The π population of C6 in trans-cinnamaldehyde from energy bounds alone

trans-Cinnamaldehyde, C₉H₈O, has the SMILES O=C/C=C/c1ccccc1, whose order numbers its heavy atoms. It is held planar, with these (y, z) in Å: O1 (−0.42, 4.70), C2 (0.26, 3.69), C3 (−0.28, 2.33), C4 (0.54, 1.26), C5 (0.19, −0.16), C6 (1.22, −1.12), C7 (0.93, −2.48), C8 (−0.40, −2.91), C9 (−1.44, −1.97), C10 (−1.15, −0.61). Hydrogens lie on the outer bisectors, with C–H = 1.09 Å. Ĥ is the Coulomb Hamiltonian of 6 of its 10 valence π electrons (64 electrons in all are frozen) in 8 orbitals: π₃² π₄² π₅² of Hartree–Fock (RHF) in 6-31G, and the 5 virtual π combinations closest to the STO-3G space. Its rounded integrals define a finite-basis problem, not the continuum one. Energies are in mEh, with totals counted from E(RHF) = −420.152 Eh. The Fock levels are π₃ −421 (28% on C4), π₄ −354, π₅ −320 (23% on C3), π₆ 123 (23% on C4), π₇ 219, π₈ 240 (23% on C2), π₉ 350 (29% on C3) and π₁₀ 458 (21% on C5). Percentages are uncertified weights of orbitals on atoms and, below, of vectors in excitations i → a of the RHF determinant (only the largest are listed).

ψ is the lowest of 1176 ¹A′ states (in Cs), and A is the π population of C6, the number of electrons in its atomic orbital. Operators are projected on these states. Atomic orbitals are the valence STO-3G functions, projected on all valence π orbitals, inactive ones included, and Löwdin-orthogonalized. Enclose ⟨A⟩ in ψ from the concavity of the lowest energy of Ĥ + λA, using a sharp floor under the second level and these trial states, found anew at each λ in fixed orbitals: configuration interaction truncated by excitation rank. Bounds are rounded outwards. Widths are taken from the printed bounds; other table entries, intermediate steps and diagnostics use unrounded values.

As exceptions, the worked example's bounds on ⟨A⟩, its δ, each λ* and ratios quoted in the text come from the printed numbers. The Ritz bound U is rounded up, and Temple's L down.

Shell by shell, RHF gives 0.3293 (frozen electrons) + 2×2×10⁻⁵ (π₃) + 2×0.2535 (π₄) + 2×0.0757 (π₅) ≈ 0.988. A's spectrum lies between A₋ = 0.32 and A₊ = 2. With ψ as a trial state, the lowest ¹A′ level of Ĥ + λ(A − 0.99) obeys E₀(λ) ≤ E₀(0) + λ(⟨A⟩ − 0.99). So ⟨A⟩ is enclosed by a Ritz bound U ≥ E₀(0) and Temple's L = E − σ²/(β − E) ≤ E₀(±λ), where E and σ are a trial state's mean energy and spread. β is the second level (at λ = 0, 41% π₄ → π₆) rounded down, and is proved by an untimed Cholesky factorization after lifting the lowest state. λ is in mEh.

CISDT (466 functions) has U = −58.1. At λ = 200, L = −82.52 − 58.447²/(162 + 82.52) ≈ −96.5, so ⟨A⟩ ≥ 0.99 + (−96.5 + 58.1)/200 ≈ 0.79. At λ = −200, L = −84.14 − 57.251²/(163 + 84.14) ≈ −97.5, so ⟨A⟩ ≤ 0.99 + (−58.1 + 97.5)/200 ≈ 1.19.
λ | E | σ | β | L | ⟨A⟩
−1000 | −588.7 | 85.7 | −433 | −635.9 | ≤ 1.57
−500 | −213.6 | 49.2 | −7 | −225.4 | ≤ 1.33
−200 | −84.1 | 57.3 | 163 | −97.5 | ≤ 1.19
−100 | −64.7 | 61.1 | 192 | −79.3 | ≤ 1.21
−50 | −59.8 | 62.0 | 199 | −74.7 | ≤ 1.33
0 | −58.1 | 62.2 | 202 | −73.1 | –
50 | −59.7 | 61.8 | 199 | −74.5 | ≥ 0.66
100 | −64.3 | 60.9 | 191 | −78.9 | ≥ 0.78
200 | −82.5 | 58.4 | 162 | −96.5 | ≥ 0.79
500 | −192.2 | 60.5 | 24 | −209.2 | ≥ 0.68
1000 | −463.8 | 88.0 | −272 | −504.3 | ≥ 0.54

Summed over excited states, the uncertified curvature −E₀″(0) is χ = 2×0.181²/366 (38% π₄ → π₆) + 2×0.252²/375 (43% π₄ → π₇) + 2×0.145²/398 (23% π₅ → π₇) + 2×0.173²/456 (13% π₄ → π₈) + … ≈ 0.00126. If the uncertainty δ = U − L(0) = 15.0 and χ stayed constant, ±λ would give a width of 2δ/λ + χλ, which is least, 0.39, at λ* = √(30.0/0.00126) ≈ 150. Of the actual 0.40, rounding aside, about 64% comes from curvature, 29% from the errors of L and the rest from the error of U.

For each trial space, trying round λ in a range set by λ*, the excitation gap and A's spread, and with the width in units of 0.00381, the distance from RHF's 0.98776 to the uncertified true 0.99157:
trial | dimension | ms each | δ | λ* | best λ tried | lower | upper | width
RHF | 1 | <0.1 | 240 | 620 | ±200 | A₋ | A₊ | 440
CISD | 136 | 0.7 | 20 | 180 | ±200 | 0.72 | 1.27 | 140
CISDT | 466 | 7 | 15 | 150 | ±200 | 0.79 | 1.19 | 100
CISDTQ | 901 | 49 | 0.52 | 29 | ±20 | 0.953 | 1.031 | 20
CISDTQ5 | 1126 | 100 | 0.23 | 19 | ±20 | 0.967 | 1.016 | 13

From CISDT to CISDTQ5, δ shrinks 65-fold and the width 8.2-fold. Of the uncertified shift, 0.00381, changes of occupation (chiefly π₃ −0.044, π₄ −0.054, π₅ −0.066, π₆ +0.058 and π₇ +0.052) supply 0.00027. The other 0.00354 is off-diagonal, A_pq times the density matrix, with its largest terms from π₅–π₆ (2×0.0758×0.0188 ≈ 0.0029), π₆–π₈ (2×0.0474×0.0157 ≈ 0.0015) and π₆–π₁₀ (2×0.106×(−0.00664) ≈ −0.0014).